O(8) quantum rotors on the plaquette square lattice

Each site of the infinite plaquette square lattice (disjoint 2×2 plaquettes, joined by link bonds) has a unit vector n with 8 components, whose squared angular momentum L² has levels l(l + 6). A site has 2 plaquette bonds and 2 link bonds.
H = ½ Σ L_i² − 10 Σ_plaquette n_i·n_j − (5/2) Σ_link n_i·n_j.
Bound the ground-state energy per site, e.

Bounds are rounded outwards (lower ones down, upper ones up). Gaps come from the printed bounds.

Write the coupling as −(25/2)n·γn, where the matrix γ has 0.4 on plaquette bonds and 0.1 on link bonds. Then −1 ≤ γ ≤ 1, and dropping L² gives e ≥ −25/2. Next give each bond the share |γ_ij| of its ends' kinetic energy. Its ground state is rotation invariant, and there it is |γ_ij| times the pendulum L² − 25 cos θ, with cos θ = n_i·n_j, which is tridiagonal on the zonal harmonics C_l, since cos θ C_l = ((l + 6)C_(l+1) + l C_(l−1))/(2l + 6). Its off-diagonal entries are negative, so putting any positive numbers in place of the C_l bounds it by the least ratio of a row's value to its C_l. Successive ratios C_l/C_(l−1) = 0.323, 0.248, 0.195, 0.159, 0.171, 1, 1, … give at least −8.103. The shares add up to ½ per site, so e ≥ −4.052.

Completing a square gives L_i² ≥ div F_i − F_i² for any tangent field F_i. For a matrix B = b(γ), let F_i be the part of (Bn)_i tangent to the sphere, and s = n_i·(Bn)_i. Then L_i² ≥ 7(B_ii − s) + s² − (Bn)_i², and s² − 7s ≥ −49/4. What is left of H is a quadratic form in unit vectors, which its extreme eigenvalue bounds, so
e ≥ (7/2) tr b − 49/8 − ½ max(b² + 25γ),
with the trace taken per site and the maximum over −1 ≤ γ ≤ 1. Closed walks, with steps u = 0.4 and v = 0.1, give tr γ² = 2u² + 2v² = 0.34, tr γ⁴ = 8u⁴ + 20u²v² + 8v⁴ = 0.2376 and tr γ⁶ = 32u⁶ + 168u⁴v² + 168u²v⁴ + 32v⁶ = 0.1768, while tr γ = tr γ³ = tr γ⁵ = 0.
b = 4.86 − 2.57γ has tr b = 4.86 and b² + 25γ = 23.6196 + 0.0196γ + 6.6049γ² ≤ 30.245, so e ≥ −4.238.
b = 5.18 − 2.71γ − 0.9γ² has tr b = 4.874 and b² + 25γ = 26.8324 − 3.0756γ − 1.9799γ² + 4.878γ³ + 0.81γ⁴ ≤ 27.47, so e ≥ −2.801.
b = 5.17 − 2.41γ − 0.92γ² − 0.53γ³ has tr b = 4.8572 and b² + 25γ = 26.7289 + 0.0806γ − 3.7047γ² − 1.0458γ³ + 3.401γ⁴ + 0.9752γ⁵ + 0.2809γ⁶ ≤ 26.73, so e ≥ −2.490.
The spherical model's b = √(25.0128 − 25γ) has tr b ≥ 4.6967 by Gauss quadrature, so e ≥ −2.193.

From above, independent rotors with |ψ|² = exp(κ cos θ) have ⟨cos θ⟩ = m(κ) = I₄(κ)/I₃(κ) and energy (7/8)κm − (25/2)m². At κ = 5.6, m = 0.53022 and e ≤ −0.916. The bound from a Jastrow state, |ψ|² = exp(−0.22 × potential energy), is only −1.371. Let |ψ|² be the distribution of the directions of Gaussian vectors, each component with covariance R = (25 + 0.55 − 25γ)^(−1/2). Their correlation ρ ≥ 0.331804 and 0.128476 across bonds gives ⟨n_i·n_j⟩ = (1225π/4096)ρ ₂F₁(½, ½; 5; ρ²) ≥ 0.313503 and 0.120811. The kinetic energy is ⅛ of the Fisher information under rotations, which forgetting the lengths can't raise. So it is at most 7(R_ii (R⁻¹)_ii − 1) ≤ 1.71496, and e ≤ 1.71496 − 10 × 0.313503 − 5/2 × 0.120811 ≤ −1.722.

The table collects the lower bounds, by the degree of b. Gaps to −1.722 are relative to the best trial state's |e|, 1.722.
method | e ≥ | gap | seconds
single bonds | −4.052 | 135% | –
degree 1 | −4.238 | 146% | 0.006
degree 2 | −2.801 | 63% | 0.01
degree 3 | −2.490 | 45% | 0.009
degree 5 | −2.328 | 35% | 0.02
degree 8 | −2.221 | 29% | 0.07
square root | −2.193 | 27% | 0.2
So −2.193 ≤ e ≤ −1.722. Second-order perturbation theory gives −(100 + 25/4)/56 ≈ −1.897, which isn't excluded. Spin waves give −25/2 + 7/2 × 4.695 ≈ 3.93, above a trial state.

With the coupling scaled, and the better lower bound's gap relative to the size of the upper bound:
factor | e ≥ (bonds) | e ≥ (square root) | e ≤ | state | gap
1/8 | −0.0865 | −0.0340 | −0.0293 | Jastrow | 16%
1/4 | −0.3375 | −0.1364 | −0.1142 | Jastrow | 19%
1/2 | −1.238 | −0.552 | −0.425 | Gaussian | 30%
2 | −11.52 | −7.89 | −6.55 | Gaussian | 20%
4 | −29.34 | −23.27 | −20.76 | product | 12%
16 | −154.74 | −140.40 | −135.72 | product | 3.4%